Exact dimer ground states of a spin-(1, 1, ½, ½) chain with two dimers per cell

Each cell n ∈ ℤ has spins aₙ, bₙ, cₙ and dₙ of lengths 1, 1, ½ and ½ (ħ = 1), in that order. With Tₙ = aₙ + bₙ and Uₙ = cₙ + dₙ,

H = D + λV, D = Σₙ [0.5 Tₙ² + 0.5 Uₙ²], V = Σₙ [dₙ·Tₙ + dₙ₊₁·Uₙ].

Singlets on these dimers have energy 0. Bracket the range −λ₋ ≤ λ ≤ λ₊ in which no state is lower.

If C is a spin, or a sum of spins, outside a dimer of total spin T, and has length at most ℓ, then −r T²/2 ≤ C·T ≤ ℓ T²/2, with r = 1 for ℓ = ½ and ℓ + 1 otherwise, the triplet being the worst case. H ≥ 0 as long as each dimer's term in D pays for its terms in λV.

For λ > 0, the terms of V, grouped by dimer, obey dₙ·Tₙ ≥ −Tₙ²/2 and dₙ₊₁·Uₙ ≥ −Uₙ²/2, so λ₊ ≥ 1.

Any state with ⟨λV⟩ < 0 wins once |λ| > ⟨D⟩/|⟨V⟩|. As a product state that repeats every cell, couple a₁ with b₁ to a singlet, so that ⟨a₁·b₁⟩ = −2; couple c₁ with d₂ to a singlet, so that ⟨c₁·d₂⟩ = −3/4. Per cell this has ⟨D⟩ = 3/4 and ⟨V⟩ = −3/4, so λ₊ ≤ 1. So λ₊ = 1 exactly.

For λ < 0, the terms of −V, grouped by dimer, obey −dₙ·Tₙ ≥ −(1/2) Tₙ²/2 and −dₙ₊₁·Uₙ ≥ −(1/2) Uₙ²/2, so λ₋ ≥ 2.

As a product state that repeats every cell, couple a₁ with b₁ to a singlet, so that ⟨a₁·b₁⟩ = −2; point c₁, d₁ up. Per cell this has ⟨D⟩ = 1 and ⟨V⟩ = 1/2, so λ₋ ≤ 2. So λ₋ = 2 exactly.